Extended Bose–Hubbard model on the chain at filling 1

Each site of the infinite chain holds any number of bosons, n = b†b. A site has 2 neighbours.
H = −Σ_⟨ij⟩ K_ij + 10 Σ_⟨ij⟩ n_i n_j + Σ u_i, with K_ij = b_i†b_j + h.c. and u = 10n(n − 1).
Bound e, the lowest energy per site at mean density ⟨n⟩ = 1.

Bounds and percentage ranges are rounded outwards (lower ends down, upper ends up). Gaps and other percentages come from the printed numbers.

Anderson's bound writes H as a sum of overlapping cluster Hamiltonians h, each at least its lowest level. A chemical potential handles the density: replacing u by v = u − 18n shifts e by −18. Each h conserves N = Σ n, so small N can be diagonalized (levels at or near the minimum are rounded down, to certified floors). For the tail of large N, h is bounded by a sum of one-site floors, since ±K_ij ≤ n_i + n_j, and n_i n_j ≥ 0.
A bond has h = −K₁₂ + 10n₁n₂ + ½(v₁ + v₂). On |1, 1⟩, |2, 0⟩ (symmetrized) it is [−8, −2; −2, −8]. For N = 0…4 the lowest levels are 0, −10.0001, −10.0001, 0, 20. For whole n the floor is 5n² − 15n ≥ 10n − 30 on each end, so h ≥ 10N − 60, which is at least −10 from N = 5 on. So e ≥ 18 − 10.0001 ≥ 7.999.

Trial states bound e from above. The best Gutzwiller product of one-site states that was found has n = 1. On-site energy 0, neighbours' interaction 10 and hopping 0 give e ≤ 10.000. Products of clusters of 2 sites, holding 1/2 of the bonds, give 9.808. A pair gas starts from n = 1 everywhere, with energy 10. Exciting a bond to (|2, 0⟩ + |0, 2⟩)/√2 costs Δ = 10, with matrix element τ = 2. Let ψ be the square root of a distribution that excites disjoint bonds with weight y² each, y = 0.18. As ψ ≥ 0 and no off-diagonal element of H is positive, other hops can be dropped, and a bond that is excited with probability w adds at most w(Δ − 2τ/y). The monomer–dimer recursion gives w ≥ 0.02955. With 1 bond per site that adds at most −0.361, so e ≤ 9.639. Matrix-product states of bond dimension 2, 4, 8 and 12 give 9.799, 9.611, 9.609 and 9.609.

In the table, a cluster's bonds first have equal weights within a class, each with its share of its ends. Then each u, n, K_ij and n_i n_j gets its own weight. The chemical potential is optimized for every entry. Sectors up to the listed N are certified one by one, on symmetric states, which hold the lowest level by Perron–Frobenius. A star is all the bonds at one site. An asterisk means that the tail's floor is reached, so a higher N could do better. Gaps from the reweighted bounds to 9.609 are relative to T = 0.764, the size of the hopping energy in the matrix-product state.
clusters | sites | N ≤ | states in the largest sector | e ≥ (equal) | e ≥ (reweighted) | gap | seconds
bonds | 2 | 24 | 13 | 7.999 | 7.999 | 211% | 0.08
stars | 3 | 12 | 49 | 9.304 | 9.445 | 21% | 0.3
4 consecutive sites | 4 | 16 | 489 | 9.286 | 9.453 | 20% | 1
5 consecutive sites | 5 | 26 | 13755 | 9.440 | 9.570 | 5.1% | 6
6 consecutive sites | 6 | 23 | 49140 | 9.459 | 9.571* | 5.0% | 37
7 consecutive sites | 7 | 21 | 148148 | 9.409* | 9.516* | 12% | 84

For the 6 consecutive sites, leaving the weights of n, of u or of the bonds unoptimized gives 9.555, 9.521 or 9.488. With all weights free, also making equivalent sites agree on every P(n) up to n = 4 gives 9.588. Thus 9.588 ≤ e ≤ 9.609, and the Gutzwiller bound is too high by 51% to 54% of T.

With the hopping scaled by s, using reweighted 4 consecutive sites:
s | e ≥ | Gutzwiller e ≤ | its largest |⟨b⟩|
1/4 | 9.962 | 10.000 | 0
1/2 | 9.853 | 10.000 | 0
3/4 | 9.680 | 10.000 | 0
5/4 | 9.182 | 10.000 | 0
3/2 | 8.876 (limited by the tail) | 10.000 | 0
2 | 8.188 | 9.933 | 0.47
As e is concave in s, the true hopping energy at s = 1 is at least (8.188 − 9.609)/1 = −1.421 and at most (9.609 − 9.853)/0.5 = −0.488.